Building a superpotential for the Cornell potential for bottomonium, one function at a time

In the continuum in three dimensions, H = −0.2∇² + V(r), in GeV and GeV⁻¹, for two quarks of mass 5, with V(r) = −0.6/r + 0.15r. Bound the lowest level E with ℓ = 2 and with ℓ = 4 by factorizing H. Errors are relative to the kinetic energy.

Bounds are rounded outwards (lower ones down, upper ones up). Errors come from the printed numbers, unless stated otherwise.

For ℓ = 2 and any φ(r), let A = d/dr − 3/r + φ. On reduced radial functions H = 0.2A†A + L, where L = V + 0.2(φ′ + 6φ/r − φ²), so E ≥ inf L (Barta), as A†A ≥ 0. If the solution of Au = 0 has a finite norm and energy, it gives the upper bound ⟨L⟩. Maximizing inf L is a convex problem. Of 32 candidate terms, each step adds the one that does best and can be rounded and proved in interval arithmetic, with near ties going to the shorter formula. A few of the others, picked by rank, are compared with it, using unrounded and uncertified optima. The tables give each step's bounds, L at a few radii, and the time to round and prove the lower bound. Errors are measured from the middle of the node count's interval.

1. Alone, √(0.5 + r) leaves an error of 2.1%. Using a constant instead would make it 7.1 times as large, and using 1/(10 + r) instead would make it 10 times as large. With φ = 0.71√(0.5 + r), L = −0.6/r − 0.05041 + 0.04918r + 0.852√(0.5 + r)/r + 0.071/√(0.5 + r) ≥ 0.4638, tightest at r ≈ 2.5. Here u = r³ exp(−71(0.5 + r)^(3/2)/150).
2. Adding r/(4 + r²) removes 89% of the error. That gain would be 95% as large with r e^(−0.5r), 5.3% with a constant and under 1% with 1/r. With φ = 0.784√(0.5 + r) − 0.498r/(4 + r²), L = −0.6/r − 0.0614656 + 0.0270688r + 0.9408√(0.5 + r)/r + 0.0784/√(0.5 + r) + 0.1561728r√(0.5 + r)/(4 + r²) − 0.6972/(4 + r²) + 0.1495992r²/(4 + r²)² ≥ 0.46994, tightest at r ≈ 2.0 and 3.6. Here u = r³ (4 + r²)^(0.249) exp(−196(0.5 + r)^(3/2)/375).
3. Adding r/√(0.25 + r²) removes 61% of the error. That gain would be 92% as large with r/(0.25 + r²), 81% with √(10 + r) and under 1% with 1/r. With φ = 0.82√(0.5 + r) − 0.2r/(4 + r²) − 0.141r/√(0.25 + r²), φ′ = 0.41/√(0.5 + r) + 0.2(2 + r)(r − 2)/(4 + r²)² − 0.282/(1 + 4r²)^(3/2) and L ≥ 0.47042, tightest at r ≈ 3.1.
4. Adding r e^(−0.5r) removes 86% of the error. That gain would be 92% as large with r/(25 + r²). With φ = 0.8232√(0.5 + r) + 0.12r/(4 + r²) − 0.156r/√(0.25 + r²) − 0.09597r e^(−0.5r), φ′ = 0.4116/√(0.5 + r) − 0.12(2 + r)(r − 2)/(4 + r²)² − 0.312/(1 + 4r²)^(3/2) + 0.047985(r − 2)e^(−0.5r) and L ≥ 0.470687, tightest at r ≈ 2.2 and 3.7.
5. Adding r e^(−4r²) removes 35% of the error. That gain would be 53% as large with r e^(−0.2r). With φ = 0.824√(0.5 + r) + 0.13r/(4 + r²) − 0.1591r/√(0.25 + r²) − 0.09717r e^(−0.5r) − 0.041r e^(−4r²), φ′ = 0.412/√(0.5 + r) − 0.13(2 + r)(r − 2)/(4 + r²)² − 0.3182/(1 + 4r²)^(3/2) + 0.048585(r − 2)e^(−0.5r) + 0.041(8r² − 1)e^(−4r²) and L ≥ 0.470702, tightest at r ≈ 1.3, 2.3 and 3.7.

A validated node count gives 0.470730274 < E < 0.470730275, with a kinetic energy near 0.325.
step | lower | error | upper | error | L(0.9) | L(1.8) | L(2.6) | L(3.5) | L(5) | time
1 | 0.4638 | 2.1% | 0.47093 | 0.061% | 0.5073 | 0.4694 | 0.4640 | 0.4726 | 0.5054 | 20 ms
2 | 0.46994 | 0.24% | 0.4707399 | 0.0030% | 0.4942 | 0.47012 | 0.47015 | 0.46996 | 0.47214 | 50 ms
3 | 0.47042 | 0.095% | 0.4707316 | 0.00041% | 0.47400 | 0.47054 | 0.47052 | 0.47055 | 0.47420 | 90 ms
4 | 0.470687 | 0.013% | 0.470730351 | 0.000024% | 0.471100 | 0.470715 | 0.470698 | 0.470692 | 0.471236 | 0.2 s
5 | 0.470702 | 0.0087% | 0.470730314 | 0.000012% | 0.470927 | 0.470723 | 0.470710 | 0.470708 | 0.471238 | 0.2 s

Refitting without one term multiplies the final unrounded error by ∞ (√(0.5 + r)), 4.2 (r/(4 + r²)), 29 (r/√(0.25 + r²)), 11 (r e^(−0.5r)) and 1.5 (r e^(−4r²)). At step 4 the dual optimum (uncertified), the lowest-energy distribution that these terms can't rule out, puts probabilities 0.0801, 0.5728 and 0.3471 at r ≈ 1.167, 2.226 and 3.697. Its ⟨r⟩ ≈ 2.65 and ⟨V⟩ ≈ 0.146 compare with the true 2.65 and 0.146.

For ℓ = 4, L = V + 0.2(φ′ + 10φ/r − φ²).

1. Alone, √(1 + r) leaves an error of 3.9%. Using a constant instead would make it 2.9 times as large, and using 1/(10 + r) instead would make it 4.3 times as large. With φ = 0.62√(1 + r), L = −0.6/r − 0.07688 + 0.07312r + 1.24√(1 + r)/r + 0.062/√(1 + r) ≥ 0.786, tightest at r ≈ 3.9. Here u = r⁵ exp(−31(1 + r)^(3/2)/75).
2. Adding r/√(100 + r²) removes 98% of the error. That gain would be 97% as large with r/(4 + r²). With φ = 0.348√(1 + r) + 1.6223r/√(100 + r²), L = −0.6/r − 0.0242208 + 0.1257792r + 0.696√(1 + r)/r + 0.0348/√(1 + r) − 0.22582416r√(1 + r)/√(100 + r²) + 3.56906/√(100 + r²) − 0.526371458r²/(100 + r²) − 0.32446r²/(100 + r²)^(3/2) ≥ 0.80052, tightest at r ≈ 2.8 and 4.6. Here u = r⁵ exp(−0.232(1 + r)^(3/2) − 1.6223√(100 + r²)).
3. Adding e^(−0.1r) removes 37% of the error. That gain would be 95% as large with a constant. With φ = 0.56√(1 + r) + 0.814r/√(100 + r²) − 0.2596e^(−0.1r), φ′ = 0.28/√(1 + r) + 81.4/(100 + r²)^(3/2) + 0.02596e^(−0.1r) and L ≥ 0.80062, tightest at r ≈ 2.5 and 4.4.

A validated node count gives 0.800790254 < E < 0.800790255, with a kinetic energy near 0.375.
step | lower | error | upper | error | L(2) | L(3) | L(3.9) | L(4.9) | L(7) | time
1 | 0.786 | 3.9% | 0.8019 | 0.30% | 0.879 | 0.800 | 0.786 | 0.799 | 0.872 | 10 ms
2 | 0.80052 | 0.072% | 0.8007923 | 0.00055% | 0.80198 | 0.80056 | 0.80064 | 0.80058 | 0.80831 | 40 ms
3 | 0.80062 | 0.045% | 0.80079126 | 0.00027% | 0.80078 | 0.80069 | 0.80066 | 0.80073 | 0.80603 | 90 ms

At step 3 the dual optimum (uncertified), the lowest-energy distribution that these terms can't rule out, puts probabilities 0.24 and 0.76 at r ≈ 2.46 and 4.39. Its ⟨r⟩ ≈ 3.93 and ⟨V⟩ ≈ 0.427 compare with the true 3.92 and 0.425.

These factorizations alone put the excitation energy between 0.32988 and 0.33009.